Building the Kantorovich potential of six electrons on 13 sites of a triangular lattice

A finite lattice model has six electrons, at most one per site. Along two unit vectors at 60°, the sites are A (2,0), B (1,1), C (2,1), D (3,1), E (1,2), F (2,2), G (0,3), H (1,3), J (2,3), K (3,3), L (0,4), M (1,4), P (1,5):

   A
  B C D
   E F
  G H J K
   L M
      P

The Coulomb pair energy 60/r is rounded to w = 60, 35, 30, 23, 20, 17, 17, 15, 13 at squared distances r² = 1, 3, 4, 7, 9, 12, 13, 16, 21. The mean occupations are ρ = A 0.6, B 0.2, C 0.6, D 0.3, E 0.6, F 0.4, G 0.5, H 0.5, J 0.5, K 0.4, L 0.5, M 0.7, P 0.2. A plan is a mixture of configurations (lists of occupied sites) with these means, and V is the least mean repulsion of any plan. No quantum state with these occupations has less.

The pair energies are
   B  C  D  E  F  G  H  J  K  L  M  P
A 60 60 35 35 30 23 23 20 17 17 17 13
B    60 30 60 35 35 30 23 17 23 20 15
C       60 60 60 30 35 30 23 23 23 17
D          35 60 23 30 35 30 20 23 17
E             60 60 60 35 23 35 30 20
F                35 60 60 35 30 35 23
G                   60 30 20 60 35 23
H                      60 30 60 60 30
J                         60 35 60 35
K                            23 35 30
L                               60 35
M                                  60

Given any potential u on the sites, call a configuration's repulsion minus its sum of u its net energy. If c is the lowest of the 1716 net energies, averaging gives V ≥ c + Σ u_i ρ_i. Start from the Fermi–Amaldi potential, 5/6 of Σ_{j≠i} w_ij ρ_j, rounded: u = A 129, B 175, C 178, D 161, E 194, F 209, G 173, H 217, J 188, K 134, L 169, M 167, P 136. The lowest is BDGHKP, with c = 420 − 175 − 161 − 173 − 217 − 134 − 136 = −576, so V ≥ −576 + 1038.7 = 462.7.

If every lowest configuration has at most k electrons in a set S, but ρ(S) > k, raising u on S by δ gains δ(ρ(S) − k), until a fuller configuration ties. Each step scans many sets for an S with a large gain. It lists the configurations that are lowest, then one that ties with them soonest and its present net energy.
1. S = ACM has ρ = 1.9 but gets none from BDGHKP. BCGHKP has 1 there, at 455 − 175 − 178 − 173 − 217 − 134 − 136 = −558, so δ = 18. Now u = (147, 175, 196, 161, 194, 209, 173, 217, 188, 134, 169, 185, 136), c = −576, V ≥ 496.9.
2. S = ACEFHJKLM has ρ = 4.8 but gets at most 4 from BCGHKP, BCHKLP, BDGHKP. ACFGKM has 5 there, at 478 − 147 − 196 − 209 − 173 − 134 − 185 = −566, so δ = 10. Now u = (157, 175, 206, 161, 204, 219, 173, 227, 198, 144, 179, 195, 136), c = −616, V ≥ 504.9.
3. S = CDEFGHJLM has ρ = 4.6 but gets at most 4 from ACFGKM, AEFKLM, BCFKLM, BCHKLP. ADEJLM has 5 there, at 492 − 157 − 161 − 204 − 198 − 179 − 195 = −602, so δ = 14. Now u = (157, 175, 220, 175, 218, 233, 187, 241, 212, 144, 193, 209, 136), c = −672, V ≥ 513.3.
4. S = CDEFH has ρ = 2.4 but gets 2 from ACFGKM, ADEJLM, AEFKLM, BCFKLM. ACFHLP has 3 there, at 516 − 157 − 220 − 233 − 241 − 193 − 136 = −664, so δ = 8. Now u = (157, 175, 228, 183, 226, 241, 187, 249, 212, 144, 193, 209, 136), c = −688, V ≥ 516.5.
5. S = EGH has ρ = 1.6 but gets at most 1 from ACFGKM, ACFHLP, ADEJLM, AEFKLM, BCFHKM, BCFKLM. ACFGHM has 2 there, at 586 − 157 − 228 − 241 − 187 − 249 − 209 = −685, so δ = 3. Now u = (157, 175, 228, 183, 229, 241, 190, 252, 212, 144, 193, 209, 136), c = −691, V ≥ 518.3.
6. S = BEGP has ρ = 1.5 but gets 1 from ACFGHM, ACFGKM, ACFHLP, ADEHJL, ADEHKM, ADEJLM, AEFKLM, BCFHKM. BCFGKM has 2 there, at 498 − 175 − 228 − 241 − 190 − 144 − 209 = −689, so δ = 2. Now u = (157, 177, 228, 183, 231, 241, 192, 252, 212, 144, 193, 209, 138), c = −693, V ≥ 519.3.
7. S = GHJKLMP has ρ = 3.3 but gets 3 from ACFGHM, ACFGKM, ACFHLP, ADEHJL, ADEHKM, ADEJLM, AEFKLM, BCFGKM, BCFHKM, BCFHLP, CDEJLP. ACGHKM has 4 there, at 491 − 157 − 228 − 192 − 252 − 144 − 209 = −691, so δ = 2. Now u = (157, 177, 228, 183, 231, 241, 194, 254, 214, 146, 195, 211, 140), c = −699, V ≥ 519.9.
8. S = EG has ρ = 1.1 but gets at most 1 from ACFGHM, ACFGKM, ACFHLP, ACGHKM, ADEHJL, ADEHKM, ADEJLM, AEFKLM, BCFGKM, BCFHKM, BCFHLP, CDEJLP, CDGHKM. ADEGJM has 2 there, at 496 − 157 − 183 − 231 − 194 − 214 − 211 = −694, so δ = 5. Now u = (157, 177, 228, 183, 236, 241, 199, 254, 214, 146, 195, 211, 140), c = −704, V ≥ 520.4.
9. S = BEGHLMP has ρ = 3.2 but gets at most 3 from ACFGHM, ACFGKM, ACGHKM, ADEGJM, ADEHJL, ADEHKM, ADEJLM, AEFKLM, BCFGKM, CDEJLP, CDGHKM. BCGHKM has 4 there, at 513 − 177 − 228 − 199 − 254 − 146 − 211 = −702, so δ = 2. Now u = (157, 179, 228, 183, 238, 241, 201, 256, 214, 146, 197, 213, 142), c = −710, V ≥ 520.8.
10. S = BEFHJMP has ρ = 3.1 but gets at most 3 from ACFGHM, ACGHKM, ADEGJM, ADEHJL, ADEHKM, ADEJLM, AEFKLM, BCFGKM, BCGHKM, CDEJLP, CDGHKM. ADEHJP has 4 there, at 483 − 157 − 183 − 238 − 256 − 214 − 142 = −707, so δ = 3. Now u = (157, 182, 228, 183, 241, 244, 201, 259, 217, 146, 197, 216, 145), c = −719, V ≥ 521.1.
11. S = ACJK has ρ = 2.1 but gets at most 2 from ACFGHM, ADEGJM, ADEHJL, ADEHJP, ADEHKM, ADEJLM, AEFKLM, BCFGKM, BCFHLP, BCGHJP, BCGHKM, CDEJLP. ACGHJP has 3 there, at 489 − 157 − 228 − 201 − 259 − 217 − 145 = −718, so δ = 1. Now u = (158, 182, 229, 183, 241, 244, 201, 259, 218, 147, 197, 216, 145), c = −721, V ≥ 521.2.

No set is short now, yet the lowest configurations still can't be mixed into ρ. Maximizing over all potentials at once, a linear program, gives u = (157, 181, 230, 181, 243, 244, 214, 259, 219, 147, 209, 215, 143), c = −733 and V ≥ 521.5. Its lowest configurations do yield a plan, which attains that bound:
probability | configuration | repulsion | sum of u
0.2 | AEFKLM | 482 | 1215
0.1 | ACEJLM | 540 | 1273
0.1 | ACFGHM | 586 | 1319
0.1 | ADEGJM | 496 | 1229
0.1 | ADEHJL | 535 | 1268
0.1 | BCGHJP | 513 | 1246
0.1 | BCGHKM | 513 | 1246
0.1 | CDEJLP | 492 | 1225
0.1 | CFGHKM | 576 | 1309
Hence V = 0.2·482 + 0.1·540 + 0.1·586 + 0.1·496 + 0.1·535 + 0.1·513 + 0.1·513 + 0.1·492 + 0.1·576 = 521.5, which is 101.67 below the mean field, Σ_{i<j} w_ij ρ_i ρ_j = 623.17. Relative to that 101.67, the gap was 58% initially, 8.1% after step 3, 2.2% after step 6, 0.69% after step 9 and 0.30% after step 11.